Temple and Schur bounds for Mn₄Ni as a four-armed star

Site 1 is Ni²⁺ (s = 1); sites 2, 3, 4, 5 are Mn²⁺ (s = 5/2). H = Σ J Sᵢ·Sⱼ over 4 bonds (model values, cm⁻¹):
J = 5 on 1–4
J = 4 on 1–2, 1–3, 1–5
Bound E(S), the lowest energy of total spin S, and find the ground state's spin.

Bounds are rounded outwards (lower ones down, upper ones up), and the squared elements w and the terms of Schur's sum are rounded up. Errors and differences come from the printed numbers.

With S(…) summing spins, H is H₀ = 4 S₁·S(2,3,4,5) plus V = S₁·S₄. If S(2,5), S(2,4,5) and S(2,3,4,5) have spins a, b and c, H₀ has Kambe's levels ε = −2 c(c+1) + 2 S(S+1) − 4. Also S₁·S₄ ≥ −1×(5/2 + 1) = −3.5.

By Weyl, a sector's nth level is at least its nth ε − 3.5; ρ is this bound for n = 2. Its first Kambe state has ⟨H⟩ = η ≥ E, where each bond of V adds J × projection factors × the dot product of the groups it joins. V's squared elements w to other states follow from 6j symbols, and only nonzero ones are listed. Temple gives E ≥ η − Σw/(ρ − η) if η < ρ. The Schur complement gives E ≥ L if L < ρ and Σ w/(ε − 3.5 − L) ≤ η − L.

S = 9, 10 multiplets: (a, b, c) = (5, 15/2, 10) at ε = −44, (4, 13/2, 9) at −4, (5, 13/2, 9) at −4, (5, 15/2, 9) at −4, …
  η = −44 + 1×(1/4)×(−11) = −46.75, and ρ = −7.5.
  To (5, 13/2, 9) at −4: w < 1.658
  To (5, 15/2, 9) at −4: w < 0.2073
  Temple: E ≥ −46.75 − 1.8653/39.25 ≥ −46.7976.
  Schur: L = −46.7975 works, as 1.658/39.2975 + 0.2073/39.2975 ≤ 0.0422 + 0.00528 = 0.04748 ≤ 0.0475.

S = 8, 19 multiplets: (a, b, c) = (4, 13/2, 9) at ε = −40, (5, 13/2, 9) at −40, (5, 15/2, 9) at −40, (3, 11/2, 8) at −4, …
  η = −40 + 1×(5/18)×(−10) = −385/9, between −42.77778 and −42.77777. The lowest ε is degenerate, so Weyl's E ≥ −43.5 stands.

Diagonalization certifies −46.793831 ≤ E(9) ≤ −46.793830. Errors from that upper end, relative to η − E ≈ −46.75 + 46.79383 = 0.04383, with Schur and Ritz keeping the lowest Kambe states exactly:
  Weyl: ≥ −47.5 (1611%)
  Temple: ≥ −46.7976 (8.6%)
  1 state: ≥ −46.7975 (8.4%), ≤ −46.75 (100%)
  4 states: ≥ −46.793833 (<0.01%), ≤ −46.793783 (0.11%)
Second-order perturbation theory, −46.75 − 1.658/40 − 0.2073/40 ≈ −46.7966, is too low by 6.3% of η − E.

For other spins Weyl gives E(7) ≥ −39.5 from (3, 11/2, 8), E(6) ≥ −35.5 from (2, 9/2, 7), E(5) ≥ −31.5 from (1, 7/2, 6), and no less for the rest. So S = 9 is lowest, by between −43.5 + 46.79383 = 3.29383 and −42.77777 + 46.793831 = 4.016061 cm⁻¹.